Three proposed lower bounds for one electron and charges 3/2 and 1/2 at R = 1.7

In atomic units and in the continuum, h = −∇²/2 − 3/(2r₁) − 1/(2r₂), with the centres fixed 1.7 apart. E is its lowest level.
Test these claims.
(a) The first atom has at least −9/8, and by Newton's theorem its cloud feels at most (1/2)/1.7 from the other centre, so E ≥ −9/8 − (1/2)/1.7.
(b) The 1s orbital of the first centre is that atom's exact ground state, so perturbing it to first order gives E ≥ −9/8 − (1/2)·(1 − 3.55·e^(−5.1))/1.7.
(c) By Teller's theorem the total energy, with the repulsion (3/4)/1.7, is at least that of the separated parts, so E ≥ −9/8 − (3/4)/1.7.

Final and intermediate bounds are rounded outwards (lower ones down, upper ones up) unless marked otherwise, with their coefficients and those of P rounded in the safe direction. The gap comes from the printed bounds.

1. A bound that holds. Put ξ = (r₁ + r₂)/1.7, η = (r₂ − r₁)/1.7, x = (1 − η)/2 and ψ = (ξ + c)^σ·e^(βη − pξ)P(x), with σ = 3.4/(2p) − 1. Then hψ/ψ + 2p²/1.7² = (GP/P − f)/(2r₁r₂), where y = 1/(ξ + c),
f = σ[2pc + σ + 1 − 2(p(c² − 1) + cσ)y + (σ − 1)(c² − 1)y²] and GP = x(1 − x)(4(p² − β²)P + 4βP′ − P″) + (1 − 2x)((2β − 1.7)P − P′).
By Barta's inequality, P > 0 and GP ≥ P·max f prove that h is at least −2p²/R², with R the distance between the centres. P comes from the power series, and a polynomial is nonnegative on [0, 1] if its coefficients' running sums are.
At p = 1.44, σ = 3.4/2.88 − 1 ≈ 0.18056, and c = 0.9 gives f ≤ 0.682 + 0.041y + 0.029y² ≤ 0.712 for 0 < y ≤ 1/1.9.
With β = 0.8, P = 1 − 0.812x + 0.5928x² − 0.1206x³ + 0.117x⁴ has GP − 0.712P = 0.000144x + 0.0000336x² + 0.00129232x³ + 0.78531504x⁴ − 0.11170656x⁵ − 0.6709248x⁶, with running sums 0, 0.000144, 0.0001776, 0.00146992, 0.78678496, 0.6750784, 0.0041536.
So E ≥ −2·1.44²/1.7² ≥ −1.4351.

2. A trial state. Take e^(−1.37ξ)Y with Y = 1 + η + 0.8η² + 0.3η³. The volume element is (ξ² − η²)dξ dη. So for charges Z₁ and Z₂ and a decay rate w in ξ, ⟨h⟩ = 2⟨w²(ξ² − 1) + (1 − η²)Y′²/Y² − R(Z₁ + Z₂)ξ − R(Z₁ − Z₂)η⟩/(R²⟨ξ² − η²⟩), with separate averages over ξ and η. The weight e^(−2.74ξ) on ξ > 1 gives ⟨ξ⟩ = 187/137 and ⟨ξ²⟩ = 37469/18769. Also
Y² = 1 + 2η + 2.6η² + 2.2η³ + 1.24η⁴ + 0.48η⁵ + 0.09η⁶ and (1 − η²)Y′² = 1 + 3.2η + 3.36η² − 0.32η³ − 3.55η⁴ − 2.88η⁵ − 0.81η⁶.
The weight Y² has mean 22339/10500 on |η| < 1, and gives ⟨η⟩ = 12340/22339, ⟨η²⟩ = 10925/22339 and ⟨(1 − η²)Y′²/Y²⟩ = 13590/22339. So
⟨h⟩ ≈ 2(1.37²·0.99632 + 0.608353 − 3.4·1.36496 − 1.7·0.552397)/(1.7²(1.99632 − 0.489055)), and ⟨h⟩ ≤ −1.4240.

3. The claims.
(a) comes to −1.4192 (rounded down), and is false: the trial state lies at least 0.0048 below it. Newton's theorem needs a spherical cloud, and the electron can move towards the other centre.
(b) comes to −1.4128 (rounded down), and is false: the trial state lies at least 0.0112 below it. E is concave in the second charge, so its tangent is an upper bound.
(c) comes to −1.5661 (rounded up). That's true, as E ≥ −1.4351, but the argument fails. Teller's theorem is about the Thomas–Fermi functional, not the Schrödinger equation.

Result: −1.4351 ≤ E ≤ −1.424. The gap is 0.78% of the trial state's total binding, 1.424.